Three charged spinless bosons on a sphere around a monopole

Three charged spinless bosons move on a continuous sphere of radius R = 1 bohr, pierced evenly by two flux quanta (all Landau levels, no Zeeman term). In units of R and ħ²/mR², and with kinetic momenta π, H = Σ½πᵢ² + ΣV over three pairs, with V = 1/r along the chord r. E is the lowest level with L = 4.

Bounds are rounded outwards (lower ones down, upper ones up). Gaps come from the printed numbers.

Shells l = 1, 2, 3, 4, … have energies 0.5, 2.5, 5.5, 9.5, … This symmetry first occurs in the configuration (1)²(2), and has 1, 1, 1, 1, 3, 4, 1, … multiplets at kinetic energies 3.5, 5.5, 6.5, 7.5, 8.5, 10.5, 11.5, … So r ≤ 2 gives E ≥ 3.5 + 3 × 0.5 = 5.

In Legendre polynomials 1/r = ΣPₖ and r = 4/3 − (4/5)P₁ − (4/21)P₂ − (4/45)P₃ − … By exchange symmetry and angular momentum J, that state and the first of some other symmetries have these numbers of pairs.
pair | J | ⟨1/r⟩ = ⟨P₀⟩ + ⟨P₁⟩ + … | ⟨r⟩ | L = 4 | L = 0 | L = 3 | L = 1
(1)², symmetric | 0 | 1 − 1/2 + 1/10 = 3/5 | 12/7 | 0 | 0 | 0 | 5/3
(1)², symmetric | 2 | 1 + 1/4 + 1/100 = 63/50 | 198/175 | 1 | 1 | 3 | 4/3
(1)(2), symmetric | 1 | 1 − 1/5 − 1/5 + 3/35 = 24/35 | 32/21 | 0 | 2 | 0 | 0
(1)(2), symmetric | 3 | 1 + 7/15 + 3/35 + 1/245 = 1144/735 | 416/441 | 2 | 0 | 0 | 0
For L = 4, first order is 3.5 + 1 × (1.2600 + 3.1129), so E ≤ 7.873. Bazley's V ≥ Π(ΠV⁻¹Π)⁻¹Π, with Π projecting on this configuration, puts 1/⟨r⟩ for ⟨1/r⟩, giving 3.5 + 1 × (0.8838 + 2.1202) ≈ 6.504, but the untouched levels start at 5.5, so only that much is proved.

Projecting V + c on all products under a kinetic cut leaves the others above cut − 3c. For example 1/(V + 14.4) ≈ 0.0652 − 0.00359P₁ − 0.00314P₂ − 0.00279P₃ − … Against Rayleigh–Ritz there, relative to the Coulomb shift 3.63:
cut | multiplets | c | lower | upper | gap | time
7.5 | 3 | 0.1 | 6.682 | 7.310 | 17% | 10 ms
10.5 | 7 | 1.1 | 6.891 | 7.244 | 9.7% | 20 ms
15.5 | 21 | 2.7 | 6.978 | 7.173 | 5.4% | 40 ms
22.5 | 48 | 5.1 | 7.027 | 7.145 | 3.3% | 0.13 s
33.5 | 104 | 8.7 | 7.053 | 7.133 | 2.2% | 0.45 s
50.5 | 212 | 14.4 | 7.072 | 7.126 | 1.5% | 8.4 s (with set-up for all rows)
At the last cut c = 0 would give 7.011. Altogether 7.072 ≤ E ≤ 7.126. In the trial state's main configurations, the projected (and trial) state has weight 0.848 (0.836) in (1)²(2), 0.078 (0.082) in (1)(2)², 0.054 (0.059) in (1)²(3), 0.007 (0.007) in (1)(2)(3) and 0.005 (0.005) in (2)³, and its pairs average P₁ ≈ 0.153 (0.145), P₂ ≈ −0.051 (−0.056) and P₃ ≈ −0.027 (−0.030).

The same method encloses those other symmetries' lowest levels.
symmetry | first in | first order | lowest level | against E
L = 0 | (1)²(2) | 3.5 + 1 × (1.2600 + 1.3714) ≈ 6.131 | [5.953, 5.974] | 1.098 to 1.173 below
L = 3 | (1)³ | 1.5 + 1 × (3.7800) ≈ 5.280 | [4.581, 4.621] | 2.451 to 2.545 below
L = 1 | (1)³ | 1.5 + 1 × (1.0000 + 1.6800) ≈ 4.180 | [3.936, 3.961] | 3.111 to 3.190 below